One proton and four neutrons in the 0d5/2 shell with pairing and a quadrupole force: bounds on the lowest I = 3/2, T = 3/2 level

One proton and four neutrons occupy one j = 5/2 orbit, a finite basis of 12 states, as in the simplest model of ²¹F on a ¹⁶O core. In MeV,
H = −1.5 n₀ − 0.66 n₁ − 0.1 n₂ + 0.41 n₃ + 0.5 n₄ − 0.36 n₅,
where n_J counts the pairs of angular momentum J = 0, …, 5 (isospin 1 for even J, 0 for odd). The pair energies are those of a quadrupole–quadrupole attraction, rounded, with a further 0.5 MeV of attraction for J = 0. Bound E, the lowest of the two levels with total spin I = 3/2 and isospin T = 3/2.

Bounds are rounded outwards (lower ones down, upper ones up), and the certificate's collected terms down. Gaps and percentages come from the printed numbers.

⟨H⟩ depends only on the mean n_J ≥ 0, so minimizing it under any conditions that every state obeys bounds E from below. There are 5·4/2 = 10 pairs, so E ≥ 10·(−1.5) = −15. Written as a sum over pairs, T² fixes Y = n₀ + n₂ + n₄ at T(T + 1)/2 + 3·5·3/8 = 15/2. Likewise I² fixes X = 2 n₁ + 6 n₂ + 12 n₃ + 20 n₄ + 30 n₅ at I(I + 1) + 5·3·j(j + 1) = 15/4 + 525/4 = 135. These sum rules give −6.15, at n₀ = 9/2, n₄ = 3 and n₅ = 5/2.

The square of the rank-k multipole operator (k = 2, …, 5) can't be negative. Recoupled into pairs, it is G_k = 5 + 2 Σ R_k(J) n_J ≥ 0, with R_k(J) = −6(−1)^J{5/2 5/2 J; 5/2 5/2 k} (a 6j symbol). The isovector one (k ≥ 1) is G′_k = 15 + 2 (Σ_(J even) − 3 Σ_(J odd)) R_k(J) n_J ≥ 0. The SO(5) quasi-spin Casimir gives n₀ = [(5 − v)(13 − v)/4 + t(t + 1) − 15/4]/6 at seniority v and reduced isospin t. State counting allows (v, t) = (3, 3/2) and (3, 1/2), with n₀ = 5/6 and 1/3, so 1/3 ≤ n₀ ≤ 5/6.

Of these 11 inequalities the minimum violates four. Each step imposes the violated one that raises the bound most. Bounds come from the unrounded minima.
1. Imposing n₀ ≤ 5/6 gives E ≥ −1.96, at n₀ = 5/6, n₂ = 110/21, n₄ = 10/7 and n₅ = 5/2. In its place, G₅ (which was −4.1) would give −3.67, G₃ (which was −6.1) would give −4.20 and G′₁ (which was −3.9) would give −5.40.
2. G′₁ = 15 − (70 n₀ − 186 n₁ + 46 n₂ − 66 n₃ − 10 n₄ + 150 n₅)/35 is −27/7 there. Imposing G′₁ ≥ 0 gives E ≥ −1.69, at n₀ = 5/6, n₁ ≈ 0.301, n₂ = 445/96, n₄ = 65/32 and n₅ ≈ 2.20. In its place, G₅ (which was −0.47) would give −1.81.
Now all 11 hold. For a certificate, subtract the conditions with rounded multipliers, collect terms, and give all 10 pairs the lowest coefficient:
H ≥ H − 1.143 (5/6 − n₀) − 0.07031 G′₁ − 0.8868 (Y − 15/2) − 0.03482 (X − 135)
≥ 9.3445 − 1.1032 n₀ − 1.1033 n₁ − 1.1034 n₂ − 0.1405 n₃ − 1.1033 n₄ − 1.1033 n₅
≥ 9.3445 − 10·1.1034 ≥ −1.69.
Leaving out one group at a time, the linear program falls to −2.80 without seniority and to −1.81 without the G′_k, and can spare the even-rank G_k or the odd-rank G_k.

Trial states in this sector bound E from above. One of greatest G₂, with n_J ≈ 0.74, 0.39, 3.09, 1.17, 3.67, 0.94, gives E ≤ 0.30. The best I = 3/2, T = 3/2 vector in 11 determinants (20 ms), with n_J ≈ 0.77, 0.33, 3.11, 1.22, 3.62, 0.96, gives E ≤ 0.29. The best vector's excess of 1.98 MeV over −1.69 comes from the certificate's terms (multiplier times value in the unrounded state), led by 0.9629·1.22 for n₃ (59%), 0.07031·10.4 for G′₁ (37%) and 1.143·0.0680 for (5/6 − n₀) (4%).

For O of the form a†a†a† (T1) or a†a†a (T2), the three-body terms of O†O + OO† ≥ 0 cancel, which leaves 25 matrix conditions on the n_J, of size ≤ 6. Step 2 violates six, above all T2 at rank 7/2 and isospin 1/2. That one implies −27 n₀ + 201 n₁ − 35 n₂ + 201 n₃ + 37 n₄ − 57 n₅ ≥ 0, where step 2 has −174, and this cut alone gives −1.30. With all 25, a minimum (uncertified) has n_J ≈ 0.83, 0.77, 3.70, 0.00, 2.96, 1.73.
conditions | E ≥ | gap | time
sum rules | −6.15 | 322% | <1 ms
linear program | −1.69 | 99% | <1 ms
+ T1 | −1.45 | 87% | 20 ms
+ T2 | −1.27 | 78% | 40 ms
Gaps to the upper bound are shares of the 2 MeV spread of the pair energies. So −1.27 ≤ E ≤ 0.29 MeV, with the lower bound from the T2 row, whose own certificate isn't printed.

Nearby spins have these numbers of levels, two lower bounds and upper bound.
I | levels | linear program | + T1, T2 | E ≤
1/2 | 1 | −0.88 | −0.26 | 0.16
3/2 | 2 | −1.69 | −1.27 | 0.29
5/2 | 2 | −2.22 | −1.88 | −1.17
7/2 | 2 | −0.70 | −0.11 | 0.61
9/2 | 2 | −0.96 | −0.62 | −0.02
11/2 | 1 | −0.01 | 0.45 | 1.06
13/2 | 1 | 0.54 | 1.02 | 1.62
The lowest T = 3/2 level lies at or below −1.17. Run on all 7 possible spins, the linear program leaves I = 3/2 or 5/2 for it, the least bound among the rest being −0.96 at I = 9/2. Adding T1 and T2 excludes no more.